Stretching zero-point energy of the chloromethyl radical

Consider the 3 bonds of the chloromethyl radical (SMILES [CH2]Cl), leaving out all other motion: 1 is C–Cl (1.698 Å, a = 1.71 Å⁻¹); 2 and 3 are C–H (1.076 Å, a = 1.92 Å⁻¹). With Δrᵢ a bond's extension and aᵢ its Morse parameter, let xᵢ = aᵢΔrᵢ ∈ ℝ, pᵢ = −i∂/∂xᵢ and yᵢ = 1 − exp(−xᵢ). Wilson's kinetic matrix and B3LYP/def2-TZVPP force constants, rounded and without couplings under 0.4%, give symmetric matrices g and f. In cm⁻¹, H = p·gp + y·fy, with

p·gp = 5.52p₁² + 66.8(p₂² + p₃²) − 4.3(p₁p₂ + p₁p₃) − 5.8p₂p₃,
y·fy = 35700y₁² + 39600(y₂² + y₃²) + 910(y₁y₂ + y₁y₃).

Bound its lowest eigenvalue E. All claims are about this model, not about experiment.

Bounds, including any figure marked "at least", are rounded outwards (lower ones down, upper ones up); within lower bounds, ε and d·η/2 are rounded up, and the bonds' energies down, while the full N is shrunk slightly. The percentages below come from the printed numbers.

Uncoupled, each bond would be a Morse oscillator with energy √(gᵢᵢfᵢᵢ) − gᵢᵢ/4, in all 442.539 + 2·1609.732 = 3662.003. Since |2gᵢⱼpᵢpⱼ| ≤ ε(gᵢᵢpᵢ² + gⱼⱼpⱼ²) for ε = |gᵢⱼ|/√(gᵢᵢgⱼⱼ), and likewise for f, paying for the cross terms leaves the shares (0.776, 0.844, 0.844) of the gᵢᵢ and (0.974, 0.987, 0.987) of the fᵢᵢ. So E ≥ 384.86 + 2·1470.35 = 3325.56, and with one quantum in bond 1 the next level is at least 4088.86.

Completing a square with any vector field F(x) gives p·gp ≥ div F − F·g⁻¹F. Take F = N(y − η) for a matrix N with diagonal d, so that div F = Σdᵢ(1 − yᵢ), and put η = f⁻¹d/2. What remains is a quadratic form, and

E ≥ tr N − d·η/2 whenever f − Nᵀg⁻¹N ⪰ 0.

For N = diag(356.6, 1540.1, 1540.1) that matrix has the pivots 12000, 2790, 8.90, and E ≥ 3436.8 − 30.68. The choice N = √(gf) makes the matrix vanish. Its trace is half the sum of the harmonic frequencies 875.8, 3182.4, 3322.7, which before their rounding is at least 3690.417. It has d = (439.54, 1625.44, 1625.44) and η = (0.00563, 0.0205, 0.0205), whose unrounded values give d·η/2 ≤ 34.493. A rounded version that passes the test exactly is N = [439.53, −40.72, −40.72; −23.5, 1625.43, −35.92; −23.5, −35.92, 1625.43], which gives 3655.898.

From above, take the product of exp(−bᵢ(1 − mᵢ)xᵢ + bᵢyᵢ), with b = (80.42, 24.35, 24.35) and means ⟨y⟩ = m = (0.0057, 0.0205, 0.0205). Its energy is 1813.93 (kinetic) + 1813.64 (variances) + 34.66 (m·fm). Ritz's method multiplies it by polynomials in y. Each distance below is to the best opposite bound, 3655.94719 or 3655.94749, relative to the anharmonic correction 34.493.

method | bound | distance | time
N diagonal | ≥ 3406.12 | 724% | 30 ms
N full (9 entries) | ≥ 3655.924 | 0.068% | 5 ms
degree 0 (1 function) | ≤ 3662.3 | 18% | 20 ms
degree 2 (10 functions) | ≤ 3656.07 | 0.36% | 20 ms
degree 4 (35 functions) | ≤ 3655.9486 | 0.0041% | 20 ms
degree 6 (84 functions) | ≤ 3655.94749 | 0.00087% | 30 ms

Temple's inequality, with the variance 0.1245 at degree 6 and the next level's bound 4088.86, gives E ≥ 3655.94719. That beats the full N. So 3655.94719 ≤ E ≤ 3655.94749 for the chloromethyl radical, and the uncoupled value is too high by at least 6.0.

Forcing some entries of N to zero, and maximizing its trace again, shows what the 2 kinds of pair with the largest |NᵢⱼNⱼᵢ| are worth; the loss is the fall in the lower bound. Couplings are relative to the geometric mean of the diagonal, and the correlation of the y's is the Ritz state's.

pairs | bonds | in g | in f | correlation | loss
(2,3) | C–H, C–H | −0.043 | 0 | −0.022 | 70
(1,2) (1,3) | C–Cl, C–H | −0.112 | 0.012 | −0.052 | 120

For other masses, recalculate the full N, and the Ritz value at degree 6 with b and m adapted to the new g. A deuteron on bond 2 makes g₂₂ = 35.99 and 3228.681 ≤ E ≤ 3228.711.

Gaps and ratios use the printed bounds unless stated. Intermediate decimals and uncertified values are each rounded from full precision. The final lower bound is from Temple's inequality. The rounded N that is printed proves less.